Exactly solvable pieces for the spin-1 Heisenberg model on a partly triangle-decorated deltoidal trihexagonal lattice, J = (1, 1/4, 1/3, 2/3)

Spins 1 sit on the infinite deltoidal trihexagonal lattice with an extra site joined to both ends of each bond of one kind. Its 2D cell has twelve sites (A, B1 to B3, C1, C2, D1 to D6), and B1(1,−1) is B1 shifted by (1,−1) cells. Each cell's 24 bonds form four symmetry classes:
class 1, J₁ = 1: A–B1, A–B1(1,−1), A–B2, A–B2(1,0), A–B3, A–B3(0,−1) (original bonds, making a connected net)
class 2, J₂ = 1/4: B1–D1, B1–D2(−1,1), B2–D5, B2–D6, B3–D3, B3–D4(0,1) (making three-site paths)
class 3, J₃ = 1/3: A–D1, A–D2, A–D3, A–D4, A–D5, A–D6(1,0) (making six-arm stars)
class 4, J₄ = 2/3: B1–C1, B1–C2, B2–C1, B2–C2(0,−1), B3–C1(1,0), B3–C2 (original bonds, making a connected net)
H = Σ J Sᵢ·Sⱼ counts each bond once, with ħ = 1. Bound the ground-state energy per site, e.

Decimal bounds are rounded outwards (lower ones down, upper ones up). Gaps and percentages come from the printed numbers.

Let cₖ be the mean of ⟨S·S⟩ over class k. The classes have 1/2, 1/2, 1/2 and 1/2 bonds per site, so e = (1/2)c₁ + (1/8)c₂ + (1/6)c₃ + (1/3)c₄. An operator inequality on a small piece, averaged over its symmetry copies, constrains c₁, c₂, c₃ and c₄ in any state. Minimizing e under such constraints gives a lower bound. A piece's sites are numbered as listed, and a sum of spins shares its letter with its quantum number.

Single bonds allow −2 ≤ c₁, c₂, c₃, c₄ ≤ 1, so e ≥ −9/4, with the optimum c = (−2, −2, −2, −2).

Stars.
(a) On the four-arm star {B1, A, C1, C2, A(−1,1)}, K = S₂+S₃+S₄+S₅ and T = S₁+K give S₁·K = (1/2)T(T+1) − (1/2)K(K+1) − 1, with minimum −5 at (K, T) = (4, 3) (next −4 at (3, 2), then −3 at (2, 1)). Its bonds 1–2, 1–5 (class 1) and 1–3, 1–4 (class 4) give 2c₁ + 2c₄ ≥ −5, which the last optimum's −8 violates.
(b) On the six-arm star {B1, A, C1, C2, D1, A(−1,1), D2(−1,1)}, K = S₂+…+S₇ and T = S₁+K give S₁·K = (1/2)T(T+1) − (1/2)K(K+1) − 1, with minimum −7 at (K, T) = (6, 5) (next −6 at (5, 4), then −5 at (4, 3)). Its bonds 1–2, 1–6 (class 1), 1–5, 1–7 (class 2) and 1–3, 1–4 (class 4) give 2c₁ + 2c₂ + 2c₄ ≥ −7, which the last optimum's −12 violates.
(c) On the twelve-arm star {A, B1, B2, B3, D1, D2, D3, D4, D5, B2(1,0), B3(0,−1), D6(1,0), B1(1,−1)}, K = S₂+…+S₁₃ and T = S₁+K give S₁·K = (1/2)T(T+1) − (1/2)K(K+1) − 1, with minimum −13 at (K, T) = (12, 11) (next −12 at (11, 10), then −11 at (10, 9)). Its six class-1 and six class-3 bonds give 6c₁ + 6c₃ ≥ −13, which the last optimum's −24 violates.
By (a), (b) and (c), e = (5/48)(2c₁ + 2c₄) + (1/16)(2c₁ + 2c₂ + 2c₄) + (1/36)(6c₁ + 6c₃) ≥ −25/48 − 7/16 − 13/36 = −95/72, now at c = (−7/6, −1, −1, −4/3).

Simplices.
(d) On the triangle {A, B1, D1}, T = S₁+S₂+S₃ gives S₁·S₂ + S₁·S₃ + S₂·S₃ = (1/2)T(T+1) − 3, with minimum −3 at T = 0 (next −2 at 1, then 0 at 2). Its bonds 1–2 (class 1), 2–3 (class 2) and 1–3 (class 3) give c₁ + c₂ + c₃ ≥ −3, which the last optimum's −19/6 violates.
By (a), (c) and (d), e = (1/6)(2c₁ + 2c₄) + (1/144)(6c₁ + 6c₃) + (1/8)(c₁ + c₂ + c₃) ≥ −5/6 − 13/144 − 3/8 = −187/144, now at c = (−7/6, −5/6, −1, −4/3).

Complete multipartite pieces gain nothing, as c = (−7/6, −5/6, −1, −4/3) still satisfies the one inequality kept for these pieces: 2c₁ + 2c₄ ≥ −6, from equal weights on the square {A, C1, B1, B2} (opposite corners first).

Pieces with weighted inner bonds.
(e) On the bow tie {A, B1, D1, B2, D5}, K = S₂+S₃, L = S₄+S₅, M = K+L and T = S₁+M give 2S₁·M + S₄·S₅ + S₂·S₃ = T(T+1) − M(M+1) + (1/2)L(L+1) + (1/2)K(K+1) − 6, with minimum −8 at (K, L, M, T) = (1, 1, 2, 1), (1, 2, 3, 2) and (2, 2, 4, 3) (next −7 at (0, 1, 1, 0) and (0, 2, 2, 1)), up to swapping like groups of sites. Its bonds 1–2, 1–4 (class 1), 2–3, 4–5 (class 2) and 1–3, 1–5 (class 3), counted with their weights, give 4c₁ + 2c₂ + 4c₃ ≥ −8, which the last optimum's −31/3 violates.
(f) On the 7-site piece {B1, C1, C2, A, D1, A(−1,1), D2(−1,1)}, K = S₄+S₅, L = S₆+S₇, M = S₂+S₃+K+L and T = S₁+M give 2S₁·M + S₆·S₇ + S₄·S₅ = T(T+1) − M(M+1) + (1/2)L(L+1) + (1/2)K(K+1) − 6, with minimum −12 at (K, L, M, T) = (1, 1, 4, 3), (1, 2, 5, 4) and (2, 2, 6, 5) (next −11 at (0, 1, 3, 2) and (0, 2, 4, 3)), up to swapping like groups of sites. Its bonds 1–4, 1–6 (class 1), 1–5, 1–7 (class 2), 4–5, 6–7 (class 3) and 1–2, 1–3 (class 4), counted with their weights, give 4c₁ + 4c₂ + 2c₃ + 4c₄ ≥ −12, which the last optimum's −46/3 violates.
The new optimum also rests on a piece of an earlier kind.
(g) The six-arm star {A, B1, B2, B3, B2(1,0), B3(0,−1), B1(1,−1)} has the levels of (b). Its six bonds of class 1 give 6c₁ ≥ −7, which the last optimum's −7 just meets.
By (a), (g), (e) and (f), e = (5/36)(2c₁ + 2c₄) + (1/216)(6c₁) + (5/144)(4c₁ + 2c₂ + 4c₃) + (1/72)(4c₁ + 4c₂ + 2c₃ + 4c₄) ≥ −25/36 − 7/216 − 5/18 − 1/6 = −253/216, now at c = (−7/6, −1/9, −7/9, −4/3).

Trial states give upper bounds.
Put B1, B2, B3, D1, D2, D3, D4, D5 and D6 down and A, C1 and C2 up in every cell. Then 6 of 6, 0 of 6, 6 of 6 and 6 of 6 bonds are antiparallel, so c = (−1, 1, −1, −1) and e ≤ −7/8 = −0.875.
On each antiparallel bond of class 1 or 4, with i up and j down, now apply exp(−2iθ SˣᵢSʸⱼ), and write s = sin θ, u = cos θ. These gates commute, and a partner of spin S shortens a site's mean spin by u^(2S). Summing 2S over a site's partners gives m = 12 (A), 8 (B1, B2, B3), 6 (C1, C2) and 0 (D1, D2, D3, D4, D5, D6). With g = uᵐ⁻¹, a gated bond's ⟨S·S⟩ is multiplied by gᵢgⱼ + s(gᵢ + gⱼ), and any other's by u^(2S) for each partner that its ends don't share:
  c₁ = −u¹⁸ − su⁷ − su¹¹
  c₂ = u⁸
  c₃ = −u¹²
  c₄ = −u¹² − su⁵ − su⁷
At s = 0.11, c ≈ (−1.1045, 0.9525, −0.9296, −1.1417) and e ≤ −0.9686.

Each row keeps the pieces above it, except in the last column. Gaps run from the exact fractions above to the −0.9686 of the gated state, relative to its magnitude.
pieces added | inequalities kept for these pieces (the strongest for each left side) | e ≥ | gap | e ≥ from these and single bonds
single bonds | 8 | −2.2500 | 132% | −2.2500
stars | 23 | −1.3195 | 36% | −1.3195
simplices | 1 | −1.2987 | 34% | −1.8750
complete multipartite pieces | 1 | −1.2987 | 34% | −1.9167
pieces with weighted inner bonds | 51 | −1.1713 | 21% | −1.3334
The last column also rests on:
  c₁ − c₂ − c₃ ≥ −2, from weights 1 (2–3) and −1 (1–2, 1–3) on the triangle {D1, A, B1}
  6c₁ + c₂ + 2c₃ ≥ −9, from weights 2 (1–2, 1–3, 1–4, 1–5) and 1 (4–5) on the 5-site piece {A, B2, B3, B1, D1}
  2c₁ + 2c₂ + c₃ + 4c₄ ≥ −9, from weights 2 (1–2, 1–3, 1–4, 1–5) and 1 (4–5) on the 5-site piece {B1, C1, C2, A, D1}
  for simplices, e = (3/8)c₁ + (1/24)c₃ + (1/3)c₄ + (1/8)(c₁ + c₂ + c₃) ≥ −3/4 − 1/12 − 2/3 − 3/8 = −15/8
  for complete multipartite pieces, e = (1/6)c₁ + (1/8)c₂ + (1/6)c₃ + (1/6)(2c₁ + 2c₄) ≥ −1/3 − 1/4 − 1/3 − 1 = −23/12
  for pieces with weighted inner bonds, e = (7/96)(−c₂) + (1/48)(c₁ − c₂ − c₃) + (5/96)(6c₁ + c₂ + 2c₃) + (1/12)(2c₁ + 2c₂ + c₃ + 4c₄) ≥ −7/96 − 1/24 − 15/32 − 3/4 = −4/3
Of the inequalities kept in all rows together, 65 aren't printed above, as no bound in the table needs them.

So −1.1713 ≤ e ≤ −0.9686. The gated state leaves slack 0.5076 in (a), 0.3730 in (g), 1.7686 in (e) and 4.9660 in (f). Multiplied by 5/36, 1/216, 5/144 and 1/72, that is 35%, 1%, 30% and 34% of the gap of 0.2027. With e ≤ −0.9686, single bonds and the lettered inequalities force −1.167 ≤ c₁ ≤ 0.084; c₂ ≥ −1.085; c₄ ≤ −0.603.

Varying J₃ alone also uses:
  3c₄ ≥ −4, from equal weights on the three-arm star {C1, B1, B2, B3(−1,0)}
  6c₃ ≥ −7, from equal weights on the six-arm star {A, D1, D2, D3, D4, D5, D6(1,0)}
The bound is then a broken line:
J₃ | optimal c | e ≥
0 to 1/8 | (−7/6, −1, 1, −4/3) | −83/72 + (1/2)J₃
1/8 to 1/2 | (−7/6, −1/9, −7/9, −4/3) | −25/24 − (7/18)J₃
1/2 to 1 | (−7/6, 1/3, −1, −4/3) | −71/72 − (1/2)J₃
1 to 2 | (−1, 1/3, −7/6, −4/3) | −65/72 − (7/12)J₃